Temple's bound for HeH₅⁶⁺ as a piece of the triangular lattice

Nuclei 1–6, of charges 1, 1, 1, 2, 1, 1, are fixed in the xy plane at (0,0), (2,0), (4,0), (5,1), (7,1) and (9,1), with x in units of 0.75 and y in units of 0.75√3. An electron in ℝ³, at distances r₁, …, r₆ from them, has H = −½Δ − 1/r₁ − 1/r₂ − 1/r₃ − 2/r₄ − 1/r₅ − 1/r₆ in atomic units. We enclose its ground energy E from a trial function's mean ⟨H⟩ and variance σ².

Bounds are rounded outwards (lower ones down, upper ones up), and gaps come from the printed numbers. Each basis's ⟨H⟩ and Eckart's numerator are rounded up, and ρ and Eckart's denominator down.

The point group is Cs, and no two sites are equivalent. The distances, which the sums use unrounded, are
site | to 1 | to 2 | to 3 | to 4 | to 5 | to 6 | others' charge/distance, summed | ⟨H⟩ in its 1s orbital
1 | 0 | 1.5 | 3 | 3.97 | 5.41 | 6.87 | 1.83 | −2.25
2 | 1.5 | 0 | 1.5 | 2.60 | 3.97 | 5.41 | 2.54 | −2.86
3 | 3 | 1.5 | 0 | 1.5 | 2.60 | 3.97 | 2.97 | −3.21
4 | 3.97 | 2.60 | 1.5 | 0 | 1.5 | 3 | 2.30 | −4.29
5 | 5.41 | 3.97 | 2.60 | 1.5 | 0 | 1.5 | 2.82 | −3.06
6 | 6.87 | 5.41 | 3.97 | 3 | 1.5 | 0 | 1.92 | −2.33

The ground state has no node, so the group leaves it unchanged, and all trial functions below are invariant too. If ρ is at most the next level of that symmetry, then ⟨(H−E)(H−ρ)⟩ ≥ 0, so E ≥ ⟨H⟩ − σ²/(ρ − ⟨H⟩) once ⟨H⟩ < ρ. Birman–Schwinger with N Sturmian shells on each of the 6 sites and a bounded tail certifies these floors under the first three such levels:
N | lowest | second | third | time
2 | −6.76 | −4.74 | −4.70 | 30 ms
4 | −4.92 | −3.46 | −3.31 | 40 ms
6 | −4.53 | −3.25 | −3.01 | 0.1 s
8 | −4.42 | −3.20 | −2.92 | 0.5 s
10 | −4.384 | −3.184 | −2.889 | 2.5 s
So take ρ = −3.19.

As a first trial function u, add up
e^(−3r₃²);
3e^(−0.4r₄²) + 10e^(−3r₄²);
e^(−3r₅²).
With T = −½Δ and V = T − H, normalized u has ⟨T⟩ = 1.625, ⟨V⟩ = 5.798, ‖Tu‖² = 8.60, 2⟨Tu,Vu⟩ = 30.54 and ⟨V²⟩ = 44.13. So ⟨H⟩ is in [−4.173, −4.172] and σ² = ‖Hu‖² − ⟨H⟩² ≈ 8.60 − 30.54 + 44.13 − 17.41, from unrounded integrals, is at most 4.78, which gives E ≥ −4.173 − 4.78/0.982 ≥ −9.05.

Now give each site Gaussians with exponents 0.08×2.5ʲ, j = 0–31 for s, 1–10 for p, 1–6 for d and 2–4 for f, and keep their combinations of that symmetry; the interval integrals take 16 s. Temple uses the Ritz vector, and Lehmann's bound is Temple's maximized over the basis, which grows in j or in angular momentum, whichever gives the smaller σ². The split is the percentage of σ² within 0.06 of a site, from 0.06 to 0.6, and beyond 0.6 (uncertified).
basis | size | ⟨H⟩ | σ² ≤ | split | Temple | Lehmann | its gap/(−E)
s, j≤3 | 24 | −4.124 | 3.82 | 36/54/10 | −8.22 | −6.62 | 57%
s, j≤6 | 42 | −4.321 | 3.08 | 84/14/2 | −7.05 | −5.72 | 32%
s, j≤10 | 66 | −4.328 | 0.677 | 91/4/5 | −4.93 | −4.79 | 11%
s, j≤15 | 96 | −4.328 | 0.123 | 53/16/31 | −4.44 | −4.44 | 2.6%
s, j≤20 | 126 | −4.3286 | 0.0653 | 12/30/58 | −4.386 | −4.380 | 1.2%
sp, j≤20 | 246 | −4.34223 | 0.0120 | 56/13/31 | −4.3527 | −4.3520 | 0.22%
sp, j≤25 | 276 | −4.34223 | 0.00608 | 13/26/61 | −4.3476 | −4.3471 | 0.11%
spd, j≤25 | 384 | −4.342722 | 0.00113 | 60/15/25 | −4.34371 | −4.34363 | 0.021%
spd, j≤31 | 420 | −4.342722 | 0.000510 | 12/32/56 | −4.34317 | −4.34310 | 0.0087%
spdf, j≤31 | 492 | −4.3427408 | 0.000129 | 41/24/35 | −4.342853 | −4.342829 | 0.0020%
In the last row Temple's bound is 0.000129/1.15 ≈ 0.00011 under ⟨H⟩, and beats the Sturmian floor −4.384.

Raising the top exponent from 763 to 74506 divides σ² by 5.5 and lifts Temple's bound by 0.49, while the unrounded ⟨H⟩ moves by 3×10⁻⁵. A missing cusp costs variance in proportion to (charge × ψ)² at the site. The best ψ has |ψ| = 0.0028 at {1}, |ψ| = 0.038 at {2}, |ψ| = 0.23 at {3}, |ψ| = 1.6 at {4}, |ψ| = 0.19 at {5} and |ψ| = 0.013 at {6}, which, counting every site, predicts shares of <1%, <1%, 1%, 99%, <1% and <1%; within 0.06 of the sites, the row s, j≤10 has <1%, <1%, 1%, 99%, <1% and <1%. In the row s, j≤6, Lehmann's vector cuts Temple's error, measured from −4.3427408, 2.0-fold although only 64% of it is the wanted state; 19% is the last row's second Ritz state, at −3.17.

Leaving out some of the 492 functions moves the two unrounded bounds as follows:
left out | ⟨H⟩ rises by | Lehmann falls by
j>10 | 3.0×10⁻⁵ | 0.33
exponents up to 0.2 | 1.4×10⁻⁵ | 4.3×10⁻⁵
p | 0.0011 | 0.0080
d | 0.00032 | 0.0027
f | 1.8×10⁻⁵ | 0.00027
those on {1} | 5.2×10⁻⁷ | 4.6×10⁻⁶
those on {2} | 9.0×10⁻⁵ | 0.00013
those on {3} | 0.0030 | 0.0035
those on {4} | 0.28 | 0.55
those on {5} | 0.0022 | 0.0045
those on {6} | 1.0×10⁻⁵ | 9.0×10⁻⁵

The second level's floor from N = 2, −4.74, is under E itself and can't serve as ρ. With ρ = −3.46 from N = 4, Temple's last gap would be 0.00015 in place of 0.00011. Lehmann's method with two levels under ρ = −2.89 gives E ≥ −4.342811. Its floor for the second level of this symmetry, with the second Ritz value, puts that level in [−3.17322, −3.17307], which is [1.16952, 1.16975] above E. By Eckart's inequality, at most (⟨H⟩ − E)/(ρ − E) ≤ 7.1×10⁻⁵/1.15 ≤ 6.2×10⁻⁵ of the last Ritz vector's squared norm lies outside the true state. Altogether −4.342811 ≤ E ≤ −4.3427408.